The mixture A₆B₅ in a two-dimensional trap, with Gaussian forces

Six bosons A of mass 3 and five bosons B of mass 1 move in ℝ², each with p²/2m + ½mx² (ħ = ω = 1). A pair at distance r has V = 0.2 exp(−r²/4) for AA, V = −0.8 exp(−r²/4) for AB and V = 0.2 exp(−r²/4) for BB. E is the ground-state energy.

Bounds, including those on the pairs' levels, are rounded outwards (lower ones down, upper ones up). The gap and percentages come from the printed numbers.

The total mass is 18 + 5 = 23. Post's identity makes H − 1 a sum of pair terms ½wp² + ½kr² + V, with k = mm′/23 and w = (m + m′)²/(23mm′). Bazley's projection certifies their levels.
pair | number | k | w | √(wk) | first order | level ≥
AA | 15 | 9/23 | 4/23 | 0.2609 | 0.2609 + 0.1714 | 0.4310
AB | 30 | 3/23 | 16/69 | 0.1739 | 0.1739 − 0.6000 | −0.4705
BB | 10 | 1/23 | 4/23 | 0.08696 | 0.0870 + 0.1333 | 0.2050
So E ≥ 1 + 15 × 0.4310 − 30 × 0.4705 + 10 × 0.2050 = −4.6000.

The internal kinetic energy of A₆ and B₅ can be reshared, since any normalized mix of pᵢ − P/N, pⱼ − P′/N′ and two species' relative momentum is conjugate to r, with P and P′ their total momenta. A share s from N bosons of total mass M gives like pairs w = 4s/M, and n unlike pairs √w = Σ√(s(N − 1)²/Mn) + √((M + M′)²/23MM′n). A gives 0.49 (was 18/23) to AA and 0.51 (was 5/23) to AB; B gives 0.98 (was 18/23) to AB and 0.02 (was 5/23) to BB (0.37 s to optimize).
pair | w, rounded down | √(wk) | first order | level ≥
AA | 0.49 × 2/9 ≥ 0.10888 | 0.2064 | 0.2064 + 0.1767 | 0.3819
AB | [√(0.51 × 5/108) + √(0.98 × 8/75) + √(23/2700)]² ≥ 0.32406 | 0.2056 | 0.2056 − 0.5739 | −0.4148
BB | 0.02 × 4/5 ≥ 0.016000 | 0.02638 | 0.0264 + 0.1737 | 0.1742
Now E ≥ 1 + 15 × 0.3819 − 30 × 0.4148 + 10 × 0.1742 = −3.9735.

From above take exp(−½Σar²), with a = 0.38 for AA, 0.23 for AB and 0.031 for BB. A pair has ⟨r²⟩ = R and ⟨exp(−r²/4)⟩ = (1 + R/4)^(−1), where R is its resistance in a network of conductances a. Modes within A have stiffness 6 × 0.38 + 5 × 0.23 = 3.43 and within B have stiffness 6 × 0.23 + 5 × 0.031 = 1.535. Energies are rounded up.
pair | R | (1/2)a(1/m + 1/m′) | (1/2)kR | ⟨V⟩ | all such pairs
AA | 2/3.43 ≈ 0.5831 | 0.12667 | 0.11409 | 0.17456 | 6.22980
AB | (5/6)/3.43 + (4/5)/1.535 + 1/6.900 ≈ 0.9091 | 0.15334 | 0.05929 | −0.65185 | −13.17660
BB | 2/1.535 ≈ 1.303 | 0.03100 | 0.02833 | 0.15086 | 2.10190
With the centre of mass, E ≤ −3.8449.

So −3.9735 ≤ E ≤ −3.8449. The gap 0.1286 is 0.54% of the trial state's Σ|⟨V⟩| = 23.7, and resharing closed 83% of Post's. Gaussians of the unrounded widths overshoot the reshared levels by totals of 0.0017 for AA, 0.0144 for AB and 0.1113 for BB, leaving 0.0012 for the trial state's extra kinetic energy and rounding. Attraction wins, as E is below the free 11. Without the trap this state has internal energy −8.618 or less, so some of the atoms bind by themselves.

Changing only AB gives:
V for AB | A's share to AB | Post | reshared | upper
0.8 exp(−r²/4) | 0.09 | 29.360 | 29.441 | 30.444
−0.4 exp(−r²/4) | 0.399 | 5.333 | 5.654 | 5.743
−1.6 exp(−r²/4) | 0.653 | −25.294 | −24.018 | −23.841